Ground-state energy of soft matter in 5 dimensions with the contact repulsion max(0, 1 − r/1.5)³

Identical classical particles lie in 5 dimensions at mean density 1, with the pair energy v(r) = max(0, 1 − r/1.5)³. They may coincide. Bound e₀, the infimum of the energy per particle e over all periodic configurations, with any cell and any number of particles in it.

Bounds are rounded outwards (lower ones down, upper ones up). Unless stated otherwise, gaps come from the printed bounds, and shares of the gap are rounded so that they add up.

Poisson summation gives, for any smooth and rapidly falling radial h,
e = [ĥ(0) − h(0)]/2 + ½ Σ n (v − h)(r) + ½ Σ m ĥ(k),
where n is the mean number of partners at distance r, m ≥ 0 is the Bragg intensity at |k| > 0 (1 for each reciprocal vector of a lattice), and transforms use exp(−2πik·x). The first term is Cohn and Kumar's bound if h ≤ v and ĥ ≥ 0. Numerically v̂(0) = 0.7138, and v̂ stays above −10⁻⁵ up to k = 4.

The best trial crystal from a wider scan, and four of its rivals, with each pair on a site costing v(0) = 1. Both v and e use the unrounded r, and e covers all shells, with the tail bounded.
crystal | per site | first three r (n) on other sites | v(r) | e, at most
D₅* | 1 | 1.149 (10), 1.284 (32), 1.625 (40) | 0.0128, 0.00297, 0 | 0.1119
A₅⁺² | 1 | 1.176 (20), 1.358 (30), 1.796 (60) | 0.0101, 0.000848, 0 | 0.1135
D₅ | 1 | 1.231 (40), 1.741 (90), 2.132 (240) | 0.00576, 0, 0 | 0.1152
D₅ | 2 | 1.414 (80), 2 (180), 2.449 (480) | 0.000187, 0, 0 | 0.508
A₅⁺³ | 2 | 1.381 (60), 1.692 (60), 2.184 (264) | 0.000496, 0, 0 | 0.515

A certificate of degree 3. With x = πr² and y = πk², the transform takes x, x², x³ times e⁻ˣ to 2.5 − y, 8.75 − 7y + y², 39.375 − 47.25y + 13.5y² − y³ times e⁻ʸ. So
h = (0.4296 + 0.05347x + 0.06338x² − 0.01352x³) e⁻ˣ has
ĥ = (0.5855 + 0.14169y − 0.11914y² + 0.01352y³) e⁻ʸ.
Interval arithmetic proves h ≤ v and ĥ ≥ 0. It's nearly tight at r = 1.29 (v = 0.002744, h = 0.002734) and k = 1.29 (ĥ = 9.7×10⁻⁶). With ĥ(0) = 0.58550 it gives e₀ ≥ 0.077.

Higher degrees, verified in the same way, with the best of five widths. Gaps are relative to the upper bound. The shells (uncertified) are the first with a weight over 0.001 in the relaxed optimum, the cheapest n, m ≥ 0 that obey Poisson's formula to that degree. No configuration need have them.
degree | x/πr² | r (n) | k (m) | lower bound | gap | seconds (for that width)
3 | 1 | 1.293 (59.6) | 1.293 (59.6) | 0.0785 | 30% | 0.04
7 | 1 | 1.266 (49.9), 1.967 (270) | 1.266 (49.9), 1.967 (270) | 0.0955 | 15% | 0.05
15 | 1 | 1.261 (48.6), 1.918 (202), 2.377 (341) | 1.261 (48.6), 1.918 (202) | 0.0978 | 13% | 0.08
27 | 1 | 1.261 (48.6), 1.915 (198), 2.354 (303) | 1.261 (48.6), 1.915 (198) | 0.0979 | 13% | 0.2
41 | 2 | 1.261 (48.6), 1.915 (198), 2.354 (302) | 1.261 (48.6), 1.915 (198) | 0.0979 | 13% | 0.3
So 0.0979 ≤ e₀ ≤ 0.1119.

The gap, from unrounded values, shell by shell in the best trial state:
shell | n or m | share of gap
r = 1.149 | 10 | 8.9%
r = 1.284 | 32 | 1.0%
r = 1.625 | 40 | 48.4%
k = 1.231 | 40 | 7.7%
k = 1.741 | 90 | 24.2%
k = 2.132 | 240 | 4.3%
Farther shells supply 5.5%.

The last h also proves e₀ ≥ 0.3104ρ − 0.2125 at every density ρ.